Slowest relaxation of a stirred mixture of 4 species

N particles react by
2A ⇌ A + C, k = 1 forward, 1 back
A + B ⇌ 2D, k = 4 forward, 9 back
2B ⇌ C + D, k = 2 forward, 3 back
B + C ⇌ C + D, k = 2 forward, 3 back
at rates k·nn′/N, or k·n(n − 1)/N for like reactants. Bound the master equation's least nonzero decay rate Δ, over all compositions, as N → ∞.

All bounds are rounded outwards (lower ones down, upper ones up). The percentage width comes from the printed bounds.

Write dp/dt = −Hp/N. Detailed balance holds at A:B:C:D = 3:3:3:2, so H is similar to a sum of positive terms hᵢⱼ, one for each pair of particles. Two particles: H = [[2,−1], [−2,1]] on AA,AC; H = [[4,−18], [−4,18]] on AB,DD; H = [[4,0,−3], [0,2,−3], [−4,−2,6]] on BB,BC,CD; and H = 0 on any other pair. So a pair term has norm 22.

Upper bounds. The fractions obey a′ = −a² − 4ab + ac + 9d², b′ = −4ab − 4b² − 2bc + 9cd + 9d², c′ = a² − ac + 2b² − 3cd, d′ = 8ab + 2b² + 2bc − 6cd − 18d². Near an equilibrium, linear observables are eigenfunctions up to an error of order 1/√N, so each nonzero eigenvalue x of the linearized dynamics is at least Δ. Among the species present, its matrix is minus the Jacobian. For absent species it is instead minus the rate matrix of one such particle in that background, which counts as lost when a reaction leaves two of them. For example, by composition A:B:C:D,
0:0:1:0 has [[1,0,0,0], [0,2,0,−3], [0,0,0,0], [0,−2,0,6]], x(x − 1)(x² − 8x + 6) = 0, so Δ ≤ 4 − √10 ≤ 0.8378.
1:0:1:0 has [[1,0,−1,0], [0,6,0,−3], [−1,0,1,0], [0,−2,0,6]]/2, x(x − 1)(2x² − 12x + 15) = 0, so Δ ≤ 1.
3:3:3:2 has [[15,12,−3,−36], [12,42,−12,−63], [−3,−12,9,9], [−24,−42,6,90]]/11, x(121x³ − 1716x² + 3222x − 1350) = 0, so Δ ≤ 0.6066.

Lower bounds. H² sums products of pair terms that coincide (≥ 0), share one particle (T) or are disjoint (R ≥ 0). If T + tR ≥ κH for n particles and some fixed t, averaging over the n-subsets of N particles gives T + tR(n − 3)/(N − 3) ≥ κH(N − 2)/(n − 2). For large N the left side is at most H², so Δ ≥ κ/(n − 2). For n = 3, κ is the least generalized eigenvalue away from the zero mode. On the classes of connected states on which H acts:
AAA,AAC,ACC: H = [[6,−2,0], [−6,4,−2], [0,−2,2]], T = [[30,−14,4], [−42,20,−6], [12,−6,2]], κ² − 6κ + 1 = 0, κ = 3 − 2√2
the 14 states connected to AAB: κ = −12.68
ABD,DDD: H = [[4,−54], [−4,54]], T = [[144,−1944], [−144,1944]], κ = 36
That proves nothing.
For n = 4, t = 1, κ is the least generalized eigenvalue away from the zero mode. On the classes of connected states on which H acts:
AAAA,AAAC,AACC,ACCC: H = [[12,−3,0,0], [−12,9,−4,0], [0,−6,6,−3], [0,0,−2,3]], T + R = [[144,−54,12,0], [−216,114,−48,12], [72,−72,48,−18], [0,12,−12,6]], (κ − 6)(κ² − 15κ + 6) = 0, κ = (15 − √201)/2
the 30 states connected to AAAB: κ = −11.50
That proves nothing.

Lower bounds on Δ as n grows. Knabe's version uses only the n-particle gap ε and the pair term's norm, and the other columns are κ/(n − 2):
n | largest matrix | gap ε of H ≥ | Knabe (ε − 22)/(n − 2) | t = 0 | t = 1 | t = 100 | seconds
3 | 14 | 0.4614 | none | fails (≈ −13) | fails (≈ −13) | fails (≈ −13) | 0.01
4 | 30 | 0.8328 | none | fails (≈ −6.4) | fails (≈ −5.8) | fails (≈ −3.6) | 0.01
5 | 50 | 1.257 | none | fails (≈ −4.1) | fails (≈ −3.5) | fails (≈ −0.62) | 0.02
7 | 112 | 2.218 | none | fails (≈ −2.3) | fails (≈ −1.6) | 0.440 | 0.05
10 | 275 | 3.991 | none | fails (≈ −1.2) | fails (≈ −0.59) | 0.568 | 0.3

So 0.568 ≤ Δ ≤ 0.6066, a width of 6.4% of the upper bound. A worst state (uncertified) at n = 10, t = 100 has mean composition 29:25:29:17%, against 27:27:27:18% (100% in all before rounding) for the best equilibrium above.